A one-dimensional cluster A₂B₂C with contact forces

The real line holds two bosons A of mass 3, two bosons B of mass 9 and one particle C of mass 1. H = Σpᵢ²/2mᵢ + Σgᵢⱼδ(xᵢ − xⱼ) over ten pairs (ħ = 1), where g(AA) = 1, g(AB) = −1, g(AC) = −2, g(BB) = −2 and g(BC) = −2. Is A₂B₂C stable, and where is the bottom E of its spectrum?

Decimal bounds, including those on the margin of stability, are rounded outwards (lower ones down, upper ones up). Percentages come from the printed bounds.

A pair of reduced mass μ has the cusp exp(−κ|x|), with κ = −μg: κ(AA) = −1 × 3/2 = −3/2, κ(AB) = 1 × 9/4 = 9/4, κ(AC) = 2 × 3/4 = 3/2, κ(BB) = 2 × 9/2 = 9 and κ(BC) = 2 × 9/10 = 9/5. So AB is bound at −½ × 9/4 × 1 = −9/8, AC is bound at −½ × 3/2 × 2 = −3/2, B₂ is bound at −½ × 9 × 2 = −9 and BC is bound at −½ × 9/5 × 2 = −9/5.

Hall–Post: the internal kinetic energy is the sum of the pairs' relative ones with weights (mᵢ + mⱼ)/25, and each weight divides that pair's energy. Dropping the AA repulsion leaves E ≥ −4 × (9/8)/(12/25) − 2 × (3/2)/(4/25) − 9/(18/25) − 2 × (9/5)/(2/5) = −397/8 = −49.6250.

Barta: E is at least the least Hψ/ψ of any positive ψ. The product ψ of the ten cusps cancels every δ, and decays in each gap at the rate a = Σκ of the pairs spanning it. With vᵢ = −∂ᵢ ln ψ/mᵢ, the 16 orderings up to reflection have
ordering | a | v | Hψ/ψ = −Σ½mv² | probability, rounded to sum to 1
AABBC | 9/2, 12, 183/10, 33/5 | −3/2, −5/2, −7/10, 13/10, 33/5 | −2217/50 | 0.0842
AABCB | 9/2, 12, 183/10, 153/10 | −3/2, −5/2, −7/10, 3, 17/10 | −1623/50 | 0.0363
AACBB | 9/2, 12, 63/5, 153/10 | −3/2, −5/2, −3/5, −3/10, 17/10 | −1317/50 | 0.0527
ABABC | 9/2, 153/10, 183/10, 33/5 | −3/2, −6/5, −1, 13/10, 33/5 | −2037/50 | 0.0660
ABACB | 9/2, 153/10, 183/10, 153/10 | −3/2, −6/5, −1, 3, 17/10 | −1443/50 | 0.0285
ABBAC | 9/2, 153/10, 81/10, 33/5 | −3/2, −6/5, 4/5, 1/2, 33/5 | −3489/100 | 0.1491
ABBCA | 9/2, 153/10, 81/10, 9/2 | −3/2, −6/5, 4/5, 18/5, 3/2 | −2259/100 | 0.2188
ABCAB | 9/2, 153/10, 153/10, 153/10 | −3/2, −6/5, 0, 0, 17/10 | −1143/50 | 0.0341
ABCBA | 9/2, 153/10, 153/10, 9/2 | −3/2, −6/5, 0, 6/5, 3/2 | −1971/100 | 0.0579
ACABB | 9/2, 81/10, 63/5, 153/10 | −3/2, −18/5, −3/2, −3/10, 17/10 | −666/25 | 0.0781
ACBAB | 9/2, 81/10, 153/10, 153/10 | −3/2, −18/5, −4/5, 0, 17/10 | −1287/50 | 0.0643
BAABC | 153/10, 153/10, 183/10, 33/5 | −17/10, 0, −1, 13/10, 33/5 | −4389/100 | 0.0194
BAACB | 153/10, 153/10, 183/10, 153/10 | −17/10, 0, −1, 3, 17/10 | −3201/100 | 0.0084
BABAC | 153/10, 153/10, 81/10, 33/5 | −17/10, 0, 4/5, 1/2, 33/5 | −951/25 | 0.0439
BACAB | 153/10, 153/10, 153/10, 153/10 | −17/10, 0, 0, 0, 17/10 | −2601/100 | 0.0050
BBAAC | 153/10, 63/5, 81/10, 33/5 | −17/10, 3/10, 3/2, 1/2, 33/5 | −1947/50 | 0.0533
The least value, in AABBC, proves E ≥ −2217/50 = −44.3400. The probabilities go as 1/Πa, halved for ABCBA and BACAB with no separate mirror image, and averaging with their unrounded values gives E ≤ −30.6081.

The v need not be a gradient. Squaring ∂ᵢ + mᵢvᵢ proves E ≥ −max Σ½mv² whenever the separation speeds of two neighbours, before and after their exchange, add up to at least −2g: −2 for AA, 2 for AB, 4 for AC, 4 for BB and 4 for BC. The optimum rounds to this, with v reversed and negated in mirror images.
ordering | v | Σ½mv²
AABBC | −1.15, −2.15, −0.74, 1.26, 5.2 | 32.0459
AABCB | −1.41, −2.41, −0.81, 1.81, 1.87 | 32.02085
AACBB | −1.73, −2.73, −1.55, −0.17, 1.83 | 32.07005
ABABC | −1.58, −1.14, −0.55, 1.25, 5.49 | 32.14785
ABACB | −1.83, −1.26, −0.86, 2.16, 1.92 | 32.19855
ABBAC | −1.76, −1.19, 0.81, 1.01, 5.75 | 32.0327
ABBCA | −2.1, −1.27, 0.73, 3.35, 2.61 | 32.1005
ABCAB | −2.1, −1.4, −0.25, 0.73, 1.88 | 32.1704
ABCBA | −2.23, −1.38, 0, 1.38, 2.23 | 32.0583
ACABB | −2.5, −3.74, −0.92, −0.22, 1.78 | 32.114
ACBAB | −2.44, −3.57, −0.72, 0.58, 1.75 | 31.9215
BAABC | −1.47, 0.09, −0.91, 1.13, 5.52 | 31.9596
BAACB | −1.63, −0.2, −1.2, 2.24, 1.85 | 32.0861
BABAC | −1.6, −0.17, 0.76, 0.72, 5.85 | 32.0514
BACAB | −1.86, −0.56, 0, 0.56, 1.86 | 32.0772
BBAAC | −1.63, 0.37, 1.44, 0.44, 5.68 | 32.1041
In ABBAC, for instance, AB has 0.57 + 1.43 = 2 with BABAC, BB has 2 × 2 = 4, BA has 0.2 + 1.8 = 2 with ABABC and AC has 4.74 − 0.74 = 4 with ABBCA. Hence E ≥ −32.19855.

For an upper bound, let the rate in a gap depend freely on the two groups that it separates: a = 5.7 for A–AB₂C, 15.7 for B–A₂BC, 5.8 for C–A₂B₂, 12.2 for A₂–B₂C, 16.4 for AB–ABC, 9.1 for AC–AB₂, 13.2 for B₂–A₂C and 18 for BC–A₂B.
ordering | probability, rounded to sum to 1 | v | Σ½mv² | contacts Σga
AABBC | 0.1062 | −1.9, −13/6, −29/45, 61/45, 5.8 | 39.41 | 5.7 − 12.2 − 36 − 11.6 = −54.1
AABCB | 0.0392 | −1.9, −13/6, −29/45, 2.3, 157/90 | 30.66 | 5.7 − 12.2 − 36 − 31.4 = −73.9
AACBB | 0.0535 | −1.9, −13/6, −1, −5/18, 157/90 | 27.00 | 5.7 − 24.4 − 26.4 − 31.4 = −76.5
ABABC | 0.0790 | −1.9, −107/90, −8/15, 61/45, 5.8 | 37.29 | −5.7 − 16.4 − 18 − 11.6 = −51.7
ABACB | 0.0292 | −1.9, −107/90, −8/15, 2.3, 157/90 | 28.54 | −5.7 − 16.4 − 36 − 31.4 = −89.5
ABBAC | 0.1562 | −1.9, −107/90, 73/90, 1.1, 5.8 | 33.37 | −5.7 − 32.8 − 9.1 − 11.6 = −59.2
ABBCA | 0.1589 | −1.9, −107/90, 73/90, 3.4, 1.9 | 25.93 | −5.7 − 32.8 − 18.2 − 11.4 = −68.1
ABCAB | 0.0320 | −1.9, −107/90, 0, 7/30, 157/90 | 25.55 | −5.7 − 32.8 − 32.8 − 15.7 = −87
ABCBA | 0.0441 | −1.9, −107/90, 0, 107/90, 1.9 | 23.55 | −5.7 − 32.8 − 32.8 − 5.7 = −77
ACABB | 0.0717 | −1.9, −3.4, −41/30, −5/18, 157/90 | 28.04 | −11.4 − 18.2 − 13.2 − 31.4 = −74.2
ACBAB | 0.0577 | −1.9, −3.4, −73/90, 7/30, 157/90 | 27.93 | −11.4 − 18.2 − 16.4 − 15.7 = −61.7
BAABC | 0.0287 | −157/90, −7/30, −8/15, 61/45, 5.8 | 39.29 | −15.7 + 16.4 − 18 − 11.6 = −28.9
BAACB | 0.0106 | −157/90, −7/30, −8/15, 2.3, 157/90 | 30.54 | −15.7 + 16.4 − 36 − 31.4 = −66.7
BABAC | 0.0567 | −157/90, −7/30, 73/90, 1.1, 5.8 | 35.37 | −15.7 − 16.4 − 9.1 − 11.6 = −52.8
BACAB | 0.0058 | −157/90, −7/30, 0, 7/30, 157/90 | 27.55 | −15.7 − 32.8 − 32.8 − 15.7 = −97
BBAAC | 0.0705 | −157/90, 5/18, 41/30, 1.1, 5.8 | 35.48 | −31.4 − 13.2 + 9.1 − 11.6 = −47.1
The unrounded entries give E ≤ −31.4369, and sums of 3, 8 and 24 such functions, with identical particles told apart and then symmetrized, give −31.5384, −31.5968 and −31.6232 (2.6 s).

Against E ≤ −31.6232, relative gaps are 57% for Hall–Post, 40% for Barta and 1.4% for the unrounded v, whose bound is −32.0689 (0.11 s). Dropping the AA repulsion lowers that to −34.561. Uncertified, the optimum's multipliers (and the trial state) give probability 0.168 (0.160) to ABBAC, 0.123 (0.144) to ABBCA and 0.134 (0.117) to AABBC, the trial state's three likeliest orderings, while ⟨δ⟩ is 2.04 (2.30) for AA, 4.22 (4.32) for AB, 3.22 (3.06) for AC, 10.12 (10.15) for BB and 4.04 (3.92) for BC.

The same bound on the fragments gives thresholds of at least −24.6704 for A + AB₂C, at least −15.6017 for C + A₂B₂, at least −15.4492 for A₂ + B₂C, at least −14.6296 for AC + AB₂, at least −12.2750 for B₂ + A₂C, at least −9.7996 for B + A₂BC, at least −7.3083 for AB + ABC and at least −3.5310 for BC + A₂B. So A₂B₂C is stable, by at least 6.9528, or about 22% of |E|.